Grand potential of free fermions on the square–octagon lattice at T = 1/2

The infinite square–octagon lattice has sites A, B, C and D in each cell (r₁,r₂). The bonds are A–B, A–C, A–D(0,−1), B–C(−1,0), B–D, C–D and their translates, where a bare letter means cell 0. Spinless fermions hop with the one-particle matrix h, whose elements are −1 on every bond, with site energies 2 on A and 0 on B, C, D measured from the chemical potential. With Boltzmann's constant 1, bound W = 1/4 − T ln 2 − Ω, where Ω is the grand potential per site.

Bounds are rounded outwards (lower ones down, upper ones up), and the gaps between them come from the printed numbers.

Over h's eigenvalues ε, Ω = ⟨ε⟩/2 − T⟨ln 2cosh(ε/2T)⟩. So W is the mean of g(x) = (1/2) ln cosh(√x) over the spectrum of x = h². As a sum of T ln(1 + x/ν²) over Matsubara frequencies ν, g has derivatives of alternating sign. The absolute entries of h map the site weights (2, 1, 1, 1) to (7, 4, 4, 4), at most 4 times as much, so x ≤ 16.

Summing the squares in a row of hᵏ gives the diagonal of h²ᵏ.
At A, h²: 2² + 3×1² = 7; h⁴: 7² + 4×2² + 4×1² = 69; h⁶: 20² + 2×10² + 9² + 4² + 6×2² + 6×1² = 727; h⁸: 69² + 2×26² + 24² + 22² + 4×12² + 2×8² + 2×4² + 11×2² + 4×1² = 7957.
At B and C, h²: 3×1² = 3; h⁴: 3² + 2×2² + 4×1² = 21; h⁶: 10² + 6² + 5² + 7×2² + 6×1² = 195; h⁸: 26² + 21² + 18² + 3×12² + 8² + 6² + 4² + 15×2² + 4×1² = 2053.
At D, h²: 3×1² = 3; h⁴: 3² + 2×2² + 4×1² = 21; h⁶: 9² + 2×6² + 4² + 5×2² + 6×1² = 195; h⁸: 24² + 22² + 21² + 2×12² + 2×8² + 2×6² + 2×4² + 11×2² + 4×1² = 2069.

For k = 0, 1, …, the moments mₖ = ⟨xᵏ⟩ begin 1, 4, 33, 328, 3533, 39844, 463413, 5514072. The means of (16 − x)xᵏ begin 12, 31, 200, 1715, 16684, 174091.

A Gauss, Radau or Lobatto rule replaces the spectrum by a few weighted nodes with the same moments up to order K, fixing none, one or both ends of x's range as nodes. The others are the roots of a polynomial that is orthogonal under the weight which vanishes at those ends. The rule integrates a Hermite interpolant of g, whose remainder has one sign, so rules with a node at 0 give lower bounds and the others upper bounds.
K = 1: Lobatto gives (3/4) g(0) + (1/4) g(16), so W ≥ 0.413.
   Gauss gives g(4), so W ≤ 0.663.
K = 2: Radau gives (17/33) g(0) + (16/33) g(33/4), so W ≥ 0.529.
   Radau gives (144/161) g(31/12) + (17/161) g(16) ≈ 0.42642 + 0.17460, so W ≤ 0.602.
K = 3: Lobatto gives 0.4497 g(0) + 0.5032 g(200/31) + (223/4736) g(16) ≈ 0 + 0.466 + 0.078, so W ≥ 0.544.
   Gauss, from the roots of 17x² − 196x + 223, gives 0.6967 g((98 − √5813)/17) + 0.3033 g((98 + √5813)/17) ≈ 0.187 + 0.381, so W ≤ 0.568.
K = 4: Radau, from the roots of 223x² − 3308x + 9005, gives 0.3478 g(0) + 0.43555 g(3.5919) + 0.21664 g(11.242) ≈ 0 + 0.26665 + 0.28824, so W ≥ 0.5548.
   Radau, from the roots of 1439x² − 14380x + 13165, gives 0.64355 g(1.020) + 0.33577 g(8.974) + 0.020677 g(16) ≈ 0.1420 + 0.3870 + 0.0342, so W ≤ 0.5632.
K = 5: Lobatto, from the roots of 13165x² − 174204x + 395575, gives 0.31277 g(0) + 0.42484 g(2.9113) + 0.25270 g(10.321) + 0.0096883 g(16) ≈ 0 + 0.2221 + 0.3185 + 0.0160, so W ≥ 0.5566.
   Gauss, from the roots of 783x³ − 14506x² + 64949x − 37922, gives 0.5487 g(0.6847) + 0.29311 g(5.9464) + 0.15816 g(11.895) ≈ 0.08483 + 0.25691 + 0.21801, so W ≤ 0.5598.
K = 6: Radau, from the roots of 37922x³ − 837953x² + 5154170x − 7304363, gives 0.2604 g(0) + 0.39441 g(2.0198) + 0.2290 g(7.713) + 0.11622 g(12.364) ≈ 0 + 0.1547 + 0.2391 + 0.1641, so W ≥ 0.5579.
   Radau, from the roots of 494894x³ − 8294751x² + 32319542x − 15974901, gives 0.5107 g(0.5767) + 0.2895 g(5.009) + 0.19509 g(11.175) + 0.004698 g(16) ≈ 0.0675 + 0.2253 + 0.2586 + 0.0078, so W ≤ 0.5592.

Gaps are relative to the last row's midpoint, W ≈ 0.558, and some odd K are skipped.
K | W ≥ | W ≤ | gap/W
6 | 0.5579 | 0.5592 | 0.23%
7 | 0.55819 | 0.55867 | 0.086%
8 | 0.55839 | 0.55858 | 0.034%
10 | 0.558457 | 0.558488 | 0.0056%
12 | 0.5584677 | 0.5584726 | 0.00088%
14 | 0.55846930 | 0.55847012 | 0.00015%
15 | 0.55846945 | 0.55846979 | 6.1×10⁻⁵%
These rules and 20 exact moments took 0.2 s. The high-temperature series begins 1 − 11/8 + 164/45 − 60061/5040 ≈ −8.647, with growing terms. Over a range of T, K = 8 gives:
T | W ≥ | W ≤
2 | 0.231481 | 0.231482
1 | 0.392454 | 0.392456
1/2 | 0.55839 | 0.55858
1/4 | 0.6785 | 0.6824
1/8 | 0.746 | 0.761

Now reverse the hopping's sign on the C–D bonds.
At A, h²: 2² + 3×1² = 7; h⁴: 7² + 3×2² + 4×1² = 65; h⁶: 20² + 9² + 2×8² + 4×2² + 6×1² = 631.
At B and C, h²: 3×1² = 3; h⁴: 3² + 2² + 4×1² = 17; h⁶: 8² + 5² + 4² + 5×2² + 6×1² = 131.
At D, h²: 3×1² = 3; h⁴: 3² + 2² + 4×1² = 17; h⁶: 9² + 2×4² + 3×2² + 6×1² = 131.
The moments become 1, 4, 29, 256, 2437, 23924, …, first differing at m₂. With the same K for both models, it takes K = 4 to prove that this lowers Ω, by W ≥ 0.5804 against the old bound, W ≤ 0.5632.